Lower bounds from smaller clusters, for a negative biexciton with hole mass 1.5 and electron masses 2, 1.5 and 1 in a plane

Five point charges move in a continuous plane, with H = Σ pᵢ²/2mᵢ + Σᵢ<ⱼ qᵢqⱼ/rᵢⱼ and ħ = 1. Particles 1 to 5 have charges −1, +1, +1, −1, −1 and masses 2, 1.5, 1.5, 1.5, 1. E is the bottom of the spectrum, at zero total momentum, with identical particles symmetric in space. Labels such as 12 name groups of particles. Bound E by splitting H.

Bounds are rounded outwards (lower ones down, upper ones up), with each ν in the sums over pairs rounded down. Gaps, and percentages of them, come from the printed numbers.

If H is split into pieces, E is at least the sum of their ground energies. An attraction −g/r with kinetic energy νk²/2, where the momentum k is conjugate to the separation, has the ground energy −2g²/ν. An isolated pair has ν = 1/mᵢ + 1/mⱼ:
attracting pairs | g | ν | energy alone
12, 13 | 1 | 7/6 | −12/7
24, 34 | 1 | 4/3 | −1.5
25, 35 | 1 | 5/3 | −1.2

Drop the repulsions (14, 15, 23, 45) and divide each particle's kinetic energy equally among its attractions. Rounded down, the pairs get ν₁₂ = ν₁₃ = 0.4722; ν₂₄ = ν₃₄ = 5/9; ν₂₅ = ν₃₅ = 13/18, so E ≥ −2[2 × 1/0.4722 + 2 × 1/(5/9) + 2 × 1/(13/18)] ≥ −21.210. Better, particle 1 gives 0.5 to 12 and 0.5 to 13; 2 gives 0.5 to 12, 0.37 to 24 and 0.13 to 25; 3 gives 0.5 to 13, 0.37 to 34 and 0.13 to 35; 4 gives 0.5 to 24 and 0.5 to 34; 5 gives 0.5 to 25 and 0.5 to 35. Then ν₁₂ = ν₁₃ = 7/12; ν₂₄ = ν₃₄ = 0.58; ν₂₅ = ν₃₅ = 0.5866, and E ≥ −2[2 × 1/(7/12) + 2 × 1/0.58 + 2 × 1/0.5866] ≥ −20.573.

At zero total momentum p₁ can be eliminated, and any combination Σcₙpₙ with cⱼ − cᵢ = 1 (and c₁ = 0) is conjugate to the separation of i and j. A semidefinite program picks
k₁₂ = p₂ + 0.404p₃ + 0.56p₄ + 0.56p₅, ν₁₂ = 0.801
k₁₃ = 0.404p₂ + p₃ + 0.56p₄ + 0.56p₅, ν₁₃ = 0.801
k₂₄ = −0.38p₂ + 0.135p₃ + 0.62p₄ − 0.002p₅, ν₂₄ = 0.862
k₂₅ = −0.29p₂ + 0.103p₃ − 0.001p₄ + 0.71p₅, ν₂₅ = 0.987
k₃₄ = 0.135p₂ − 0.38p₃ + 0.62p₄ − 0.002p₅, ν₃₄ = 0.862
k₃₅ = 0.103p₂ − 0.29p₃ − 0.001p₄ + 0.71p₅, ν₃₅ = 0.987
To three decimals, Σνk² is 1.165p₂² + 1.165p₃² + 1.165p₄² + 1.497p₅² + p₂·p₃ + 0.998p₂·p₄ + 0.998p₂·p₅ + 0.998p₃·p₄ + 0.998p₃·p₅ + 0.998p₄·p₅, and twice the kinetic energy is 1.167p₂² + 1.167p₃² + 1.167p₄² + 1.5p₅² + p₂·p₃ + p₂·p₄ + p₂·p₅ + p₃·p₄ + p₃·p₅ + p₄·p₅. Unrounded, the latter minus the former is positive semidefinite. So E ≥ −2[2 × 1/0.801 + 2 × 1/0.862 + 2 × 1/0.987] ≥ −13.687.

A triple can also keep part of a repulsion. Each takes a positive part of the kinetic form, which fixes its three ν (rounded here, with their shares of the isolated values; the rest of each is spent in triples that lack that pair). Its energy is at least inf (hφ)/φ for its Hamiltonian h and any φ > 0 (Barta). Here log φ is a polynomial of 255 terms in compactified distances, and Bernstein expansions verify the infimum. With optimized shares:
123: potential −0.32/r₁₂ − 0.32/r₁₃ + 0.46/r₂₃, with ν₁₂ = 0.3325 (29%), ν₁₃ = 0.3325 (29%), ν₂₃ = 0.0179 (1.3%). Its pair 12 alone would have −0.6159, and the triple is above −0.6212.
124 (and likewise 134): potential −0.35/r₁₂ − 0.37/r₂₄ + 0.5/r₁₄, with ν₁₂ = 0.3599 (31%), ν₂₄ = 0.4022 (30%), ν₁₄ = 0.0495 (4.2%). Its pair 12 alone would have −0.6807, and the triple is above −0.6887.
125 (and likewise 135): potential −0.33/r₁₂ − 0.43/r₂₅ + 0.5/r₁₅, with ν₁₂ = 0.3327 (29%), ν₂₅ = 0.5453 (33%), ν₁₅ = 0.1122 (7.5%). Its pair 25 alone would have −0.6782, and the triple is above −0.6900.
245 (and likewise 345): potential −0.35/r₂₄ − 0.4/r₂₅ + 0.5/r₄₅, with ν₂₄ = 0.3815 (29%), ν₂₅ = 0.4971 (30%), ν₄₅ = 0.1236 (7.4%). Its pair 25 alone would have −0.6437, and the triple is above −0.6537.
234: potential −0.28/r₂₄ − 0.28/r₃₄ + 0.36/r₂₃, with ν₂₄ = 0.3492 (26%), ν₃₄ = 0.3492 (26%), ν₂₃ = 0.0203 (1.5%). Its pair 24 alone would have −0.4490, and the triple is above −0.4887.
235: potential −0.17/r₂₅ − 0.17/r₃₅ + 0.18/r₂₃, with ν₂₅ = 0.2857 (17%), ν₃₅ = 0.2857 (17%), ν₂₃ = 0.0099 (0.74%). Its pair 25 alone would have −0.2023, and the triple is above −0.2560.
So E ≥ −0.6212 − 2 × 0.6887 − 2 × 0.6900 − 2 × 0.6537 − 0.4887 − 0.2560 ≥ −5.431.

From above, 300 correlated Gaussians give E ≤ −3.689, in ball arithmetic. Relative to that energy:
pieces | E ≥ | gap | seconds
pairs, equal shares | −21.210 | 475% | –
pairs, tuned shares | −20.573 | 458% | –
pairs, mixed momenta | −13.687 | 271% | 0.03
triples | −5.431 | 47% | 270
Thus −5.431 ≤ E ≤ −3.689, from the row for triples. Triples close 83% of the gap that pairs leave.

The rest is uncertified. The triples' own trial energies add up to −5.362, so up to about 4.0% of their gap comes from bounding them, and the rest from the splitting. With the repulsions dropped, the best triples would give about −13.1. In the Gaussian state the repulsion is 1.26 (14), 0.953 (15), 1.37 (23) and 0.888 (45), or 45% of the pairs' gap of 9.998. Each triple's mean in that state exceeds its bound. The last column is the loss, relative to |E|, of the best splitting without that triple and its copies.
triple | mean | excess, over all copies | loss without it
123 | −0.4408 | 0.1804 | 9.9%
124 (×2) | −0.4911 | 0.3952 | 33%
125 (×2) | −0.4857 | 0.4086 | 27%
245 (×2) | −0.4389 | 0.4296 | 25%
234 | −0.3164 | 0.1723 | 6.6%
235 | −0.1005 | 0.1555 | 2.1%

The relaxations' optimal ⟨1/r⟩, beside the Gaussian state's:
pairs | coupling | pairs' optimum | triples' optimum | Gaussians
12, 13 | −1 | 4.99 | 2.6 | 2.43
14 | +1 | dropped | 0.83 | 1.26
15 | +1 | dropped | 0.71 | 0.953
23 | +1 | dropped | 0.94 | 1.37
24, 34 | −1 | 4.64 | 2.3 | 2.10
25, 35 | −1 | 4.05 | 2.0 | 1.39
45 | +1 | dropped | 0.66 | 0.888